Order of two Bloch levels at M in a tetragonal lattice with space group P4/nbm

A particle in the infinite continuum has H = −∇² + V, with

V = −1.5 C₁ − 1.5 C₂ + 1.5 C₃
C₁ = cos z
C₂ = sin x sin y
C₃ = sin 2x cos y sin z − cos x sin 2y sin z

The coordinates are the phases bᵢ·r of the cell's reciprocal basis, so ∇² = ∂x² + ∂y² + 1.5∂z², with energies in units of ħ²b₁²/2m. Reciprocal vectors G = (h, j, l) have integer entries, and |G|² = h² + j² + 1.5l².

At Bloch vector k = (1/2, 1/2, 0), sector A is even under (x, y, z) → (−y, −x, z), and odd under (−y, x + π, −z). Sector B is even under (y, −x + π, z) and (−x + π, y, −z). Bound their lowest levels, E_A and E_B, and Δ = E_B − E_A.

Bounds are rounded outwards (lower ones down, upper ones up), and each term in a sum's upper bound is rounded up. Percentages, and bounds on Δ for this V, come from the printed numbers.

Term by term V ≥ −(1.5×1 + 1.5×1 + 1.5×2) = −6, and subdividing the cell proves V ≥ v = −3.01.

Sector A has symmetrized waves of kinetic energy 0.5, 2, 2, …, of which eight are needed.

function | kinetic energy t | mean square
f₁ = cos(x/2 + y/2) + sin(x/2 − y/2) | 0.5 | 1
f₂ = cos(x/2 + y/2) cos z + sin(x/2 − y/2) cos z | 2 | 1/2
f₃ = sin(3x/2 + y/2) − cos(3x/2 − y/2) − sin(x/2 + 3y/2) − cos(x/2 − 3y/2) | 2.5 | 2
f₄ = [sin(3x/2 + y/2) + cos(3x/2 − y/2) − sin(x/2 + 3y/2) + cos(x/2 − 3y/2)] sin z | 4 | 1
f₅ = cos(3x/2 + 3y/2) − sin(3x/2 − 3y/2) | 4.5 | 1
f₆ = cos(3x/2 + 3y/2) sin z + sin(3x/2 − 3y/2) sin z | 6 | 1/2
f₇ = [cos(5x/2 + y/2) − sin(5x/2 − y/2) + cos(x/2 + 5y/2) − sin(x/2 − 5y/2)] sin z | 8 | 1
f₈ = [sin(5x/2 + 3y/2) − cos(5x/2 − 3y/2) − sin(3x/2 + 5y/2) − cos(3x/2 − 5y/2)] sin z | 10 | 1

C₁f₁ = f₂
C₂f₁ = −(1/4) f₁ − (1/4) f₃ − (1/4) f₅
C₃f₁ = (1/4) f₄ + (1/2) f₆ − (1/4) f₇ + (1/4) f₈
Vf₁ = 0.375 f₁ − 1.5 f₂ + 0.375 f₃ + 0.375 f₄ + 0.375 f₅ + 0.75 f₆ − 0.375 f₇ + 0.375 f₈

So f₁ has energy θ = 0.5 + 0.375 = 0.875, and squared couplings (after normalization) w₂ = 1.5²/2 = 1.125, w₃ = 0.375²×2 = 0.28125, w₄ = 0.375² = 0.140625, w₅ = 0.375² = 0.140625, w₆ = 0.75²/2 = 0.28125, w₇ = 0.375² = 0.140625 and w₈ = 0.375² = 0.140625. W = V − v is nonnegative with mean 3.385 in f₁, so Cauchy–Schwarz gives W ≥ |Wf₁⟩⟨Wf₁|/⟨f₁, Wf₁⟩ (Aronszajn). This rank-one term lifts the lowest level of −∇² + v from −2.51 to at least E, for any E between that and the next level, −1.01, at which Σ w/(t + v − E) ≤ 3.385²/(E + 2.51) − 3.385. At E = −1.24 the left side is 1.125/0.23 + 0.28125/0.73 + 0.140625/2.23 + 0.140625/2.73 + 0.28125/4.23 + 0.140625/6.23 + 0.140625/8.23 ≤ 4.892 + 0.386 + 0.064 + 0.052 + 0.067 + 0.023 + 0.018 = 5.502 and the right is at least 5.637, so E_A ≥ −1.24. V averages 0.375 in f₂, so f₁ + u f₂ has energy (0.875 − 1.5 u + 1.1875 u²)/(1 + 0.5 u²), and u = 0.73 gives E_A ≤ 0.33.

Sector B starts at t = 0.5, 2, 2.5, …, of which seven are needed.

function | t | mean square
g₁ = sin(x/2 + y/2) + cos(x/2 − y/2) | 0.5 | 1
g₂ = sin(x/2 + y/2) cos z + cos(x/2 − y/2) cos z | 2 | 1/2
g₃ = cos(3x/2 + y/2) − sin(3x/2 − y/2) + cos(x/2 + 3y/2) + sin(x/2 − 3y/2) | 2.5 | 2
g₄ = [cos(3x/2 + y/2) + sin(3x/2 − y/2) − cos(x/2 + 3y/2) + sin(x/2 − 3y/2)] sin z | 4 | 1
g₅ = sin(3x/2 + 3y/2) − cos(3x/2 − 3y/2) | 4.5 | 1
g₆ = [sin(5x/2 + y/2) − cos(5x/2 − y/2) − sin(x/2 + 5y/2) + cos(x/2 − 5y/2)] sin z | 8 | 1
g₇ = [cos(5x/2 + 3y/2) − sin(5x/2 − 3y/2) − cos(3x/2 + 5y/2) − sin(3x/2 − 5y/2)] sin z | 10 | 1

C₁g₁ = g₂
C₂g₁ = (1/4) g₁ − (1/4) g₃ − (1/4) g₅
C₃g₁ = (1/4) g₄ + (1/4) g₆ − (1/4) g₇
Vg₁ = −0.375 g₁ − 1.5 g₂ + 0.375 g₃ + 0.375 g₄ + 0.375 g₅ + 0.375 g₆ − 0.375 g₇

Here θ = 0.5 − 0.375 = 0.125, and w₂ = 1.5²/2 = 1.125, w₃ = 0.375²×2 = 0.28125, w₄ = 0.375² = 0.140625, w₅ = 0.375² = 0.140625, w₆ = 0.375² = 0.140625 and w₇ = 0.375² = 0.140625. Now W has mean 2.635, and E = −1.39 lies between −2.51 and −1.01. The sum is 1.125/0.38 + 0.28125/0.88 + 0.140625/2.38 + 0.140625/2.88 + 0.140625/6.38 + 0.140625/8.38 ≤ 2.961 + 0.320 + 0.060 + 0.049 + 0.023 + 0.017 = 3.430, against 2.635²/1.12 − 2.635 ≥ 3.564, so E_B ≥ −1.39. V averages −0.375 in g₂, so g₁ + u g₂ has energy (0.125 − 1.5 u + 0.8125 u²)/(1 + 0.5 u²), and u = 0.73 gives E_B ≤ −0.42.

So far −1.72 ≤ Δ ≤ 0.82, which leaves the order open. Now let P project on a sector's n functions of least kinetic energy, listed above or not. Ritz's upper bound ignores the rest. Schur's lower bound keeps the couplings to them, but lowers V to −3.01 among them. Aronszajn's lowers W = V + 3.01 ≥ 0 to WP(PWP)⁻¹PW, and also bounds the second level, which Temple's inequality needs.

sector | n | Ritz (upper) | Schur | Aronszajn | Temple | (upper − best lower)/splitting | time
A | 1 | 0.88 | −1.58 | −1.24 | no bound | 309% | 5 ms
A | 3 | 0.33 | −0.82 | −0.69 | no bound | 149% | 5 ms
A | 7 | 0.15 | −0.03 | −0.02 | −0.36 | 25% | 5 ms
A | 17 | 0.069 | 0.047 | 0.048 | −0.035 | 3.1% | 6 ms
A | 38 | 0.05364 | 0.05302 | 0.05304 | 0.04746 | 0.088% | 10 ms
A | 88 | 0.0531335 | 0.0531271 | 0.0531272 | 0.0530181 | 0.00092% | 25 ms
B | 1 | 0.13 | −1.76 | −1.39 | no bound | 222% | 4 ms
B | 3 | −0.50 | −0.77 | −0.72 | −1.11 | 32% | 4 ms
B | 7 | −0.594 | −0.652 | −0.648 | −0.746 | 7.9% | 4 ms
B | 16 | −0.6293 | −0.6327 | −0.6325 | −0.6468 | 0.47% | 5 ms
B | 37 | −0.63177 | −0.63193 | −0.63193 | −0.63315 | 0.023% | 9 ms
B | 85 | −0.63190449 | −0.63190525 | −0.63190524 | −0.63191667 | 0.00011% | 23 ms

Hence −0.68503874 ≤ Δ ≤ −0.68503169, and B is lower. Among all the levels at this k (uncertified), E_A is shared by bands 3 and 4 and E_B is shared by bands 1 and 2.

First-order perturbation theory gives Δ = −0.75. Second order gives 0.875 − 1.125/1.5 − 0.28125/2 − 0.140625/3.5 − 0.140625/4 − 0.28125/5.5 − 0.140625/7.5 − 0.140625/9.5 ≈ −0.176 for A, which is provably too low, by about 33% of |Δ|. For B it gives 0.125 − 1.125/1.5 − 0.28125/2 − 0.140625/3.5 − 0.140625/4 − 0.140625/7.5 − 0.140625/9.5 ≈ −0.875, which is provably too low, by about 35% of |Δ|.

With λV in place of V, the two unrounded second-order sums predict Δ ≈ −0.75 λ + 0.05114 λ².

λ | predicted | certified Δ
−1 | 0.801 | [0.727, 0.728]
0.25 | −0.184 | [−0.184, −0.183]
0.5 | −0.362 | [−0.359, −0.358]
1 | −0.699 | [−0.686, −0.685]
2 | −1.30 | [−1.29, −1.28]
4 | −2.18 | [−2.40, −2.39]